A ground-state bootstrap for a spin-½ chain with XIZ, ZIX, XZ, ZX and X terms

Each site n ∈ ℤ has a spin ½, with Pauli matrices Xₙ, Yₙ, Zₙ, and

H = Σₙ [XₙZₙ₊₂ + ZₙXₙ₊₂ + XₙZₙ₊₁ + ZₙXₙ₊₁ + 2 Xₙ].

Without a trial state, bound ⟨XₙZₙ₊₂⟩ and the energy per site, e, in every translation-invariant ground state.

Bounds are rounded outwards (lower ones down, upper ones up). Widths and percentages come from the printed bounds.

A ground state is stationary and no local operator A can lower its energy, so ⟨[H, A]⟩ = 0 and ⟨A†[H, A]⟩ ≥ 0. Here

[H, Xₙ] = 2i(Xₙ₋₁Yₙ + YₙXₙ₊₁ + Xₙ₋₂Yₙ + YₙXₙ₊₂),
[H, Yₙ] = 2i(2Zₙ − Xₙ₋₁Xₙ + Zₙ₋₁Zₙ − XₙXₙ₊₁ + ZₙZₙ₊₁ − Xₙ₋₂Xₙ + Zₙ₋₂Zₙ − XₙXₙ₊₂ + ZₙZₙ₊₂),
[H, Zₙ] = 2i(−2Yₙ − Zₙ₋₁Yₙ − YₙZₙ₊₁ − Zₙ₋₂Yₙ − YₙZₙ₊₂).

A semidefinite program over locally translation-invariant density matrices on four spins gives only ⟨XₙZₙ₊₂⟩ ≤ 1. Each line adds one equation, or the real part of one inequality, rescaled and with its strings translated to the origin. It was picked for its gain and brevity, from up to 12 violated ones tried at that step. Its value at the previous optimum and the program's new bound follow.
- A = X₁Y₂ − iX₁Z₂: ⟨4X₁ + 6Z₁ + 5X₁Z₂ + Z₁X₂ + 5X₁Z₃ + 5Z₁X₃ + 2X₁Z₂X₃ + 2Z₁X₂X₃ + 2X₁Z₃X₄⟩ ≤ −4 (was 5.00), and now ⟨XₙZₙ₊₂⟩ ≤ 0.590.
- A = 2Y₁ + iX₁X₂ + 2iZ₁X₂: ⟨2Z₁ − X₁Z₂ − 2Y₁Y₂ − 9Z₁X₂ − 9X₁Z₃ − 5Z₁X₃ + 2Z₁Z₃ − 2X₁X₄ + 4Z₁X₄⟩ ≥ 2 (was −2.00), and now ⟨XₙZₙ₊₂⟩ ≤ 0.422.
- A = Z₁ − 2X₂ + 2iX₁Y₂: ⟨10X₁ + 8X₁X₂ + 17X₁Z₂ − 4Y₁Y₂ + 5Z₁X₂ + 8X₁X₃ + 17X₁Z₃ + 17Z₁X₃ + 8X₁X₄⟩ ≤ −8 (was −4.47), and now ⟨XₙZₙ₊₂⟩ ≤ 0.404.
- A = Y₁ − 2iZ₁: ⟨5X₁ + 8Z₁ + 3X₁Z₂ + 3Z₁X₂ + 3X₁Z₃ + 3Z₁X₃⟩ ≤ −4 (was −3.37), and now ⟨XₙZₙ₊₂⟩ ≤ 0.398.

Starting afresh from e ≤ 3.678:
- A = 2Y₁Z₂ + Z₁Y₂: ⟨36X₁ + 17X₁Z₂ + 11Z₁X₂ + 19X₁Z₃ + 19Z₁X₃ + 4X₁Z₄ + 4Z₁X₄⟩ ≤ 0 (was 67.39), and now e ≤ 0.517.
- A = Z₁Y₂ − 3iZ₁Z₂: ⟨40X₁ + 24Z₁ + 12X₁X₂ + 19X₁Z₂ + 21Z₁X₂ + 21X₁Z₃ + 21Z₁X₃ + 6X₁X₂Z₃ + 6Z₁X₂X₃ + 6Z₁X₃X₄⟩ ≤ −12 (was 10.11), and now e ≤ 0.246.
- A = Y₁ + Y₂ − 2iZ₁Z₂: ⟨10X₁ + 8Z₁ + 7X₁Z₂ + 4Y₁Y₂ + 7Z₁X₂ + 4Z₁Z₂ + 6X₁Z₃ + 6Z₁X₃ + 4Z₁Z₃ + 4Z₁Z₄⟩ ≤ −4 (was 1.55), and now e ≤ 0.129.
The short conditions tried left ⟨XₙZₙ₊₂⟩ ≥ −1 almost or wholly unchanged.

The state may be averaged over complex conjugation and over the Pauli strings that commute with H, which settles many equations. With the remaining ones that fit the window (for single strings A within it), and the inequalities of all A on k adjacent spins, the bounds are as follows. Widths are those of e, relative to the estimate |e| ≈ 3.61128 from the trial state below.

spins | k | equations | ⟨XₙZₙ₊₂⟩ | e | width / |e| | time
3 | 1 | 1 | −1 to 0.630 | −3.738 to 0.001 | 104% | 0.08 s
4 | 2 | 5 | −0.975 to −0.052 | −3.678 to −0.498 | 88% | 0.2 s
5 | 3 | 22 | −0.529 to −0.461 | −3.6216 to −1.921 | 47% | 2 s
6 | 3 | 94 | −0.519 to −0.489 | −3.613 to −3.033 | 16% | 32 s

A matrix-product state of bond dimension 16 has ⟨XₙZₙ₊₂⟩ = −0.5144 and proves e ≤ −3.61128. On five spins:

conditions | ⟨XₙZₙ₊₂⟩
equations only | −0.619 to 0.619
equations, k = 1 | −0.618 to 0.399
equations, k = 2 | −0.586 to −0.101
equations, k = 3 | −0.529 to −0.461
e ≤ −3.61128 only | −0.550 to −0.495
equations, k = 3, e ≤ −3.61128 | −0.525 to −0.511

On five spins positivity alone gives e ≥ −3.6220, and commutators raise that to −3.6216, closing about 4% of its gap to −3.61128. Without a trial state, the best bounds are −0.519 ≤ ⟨XₙZₙ₊₂⟩ ≤ −0.489 and −3.613 ≤ e ≤ −3.033. They come from the first table's row for six spins. The programs' certificates are not printed.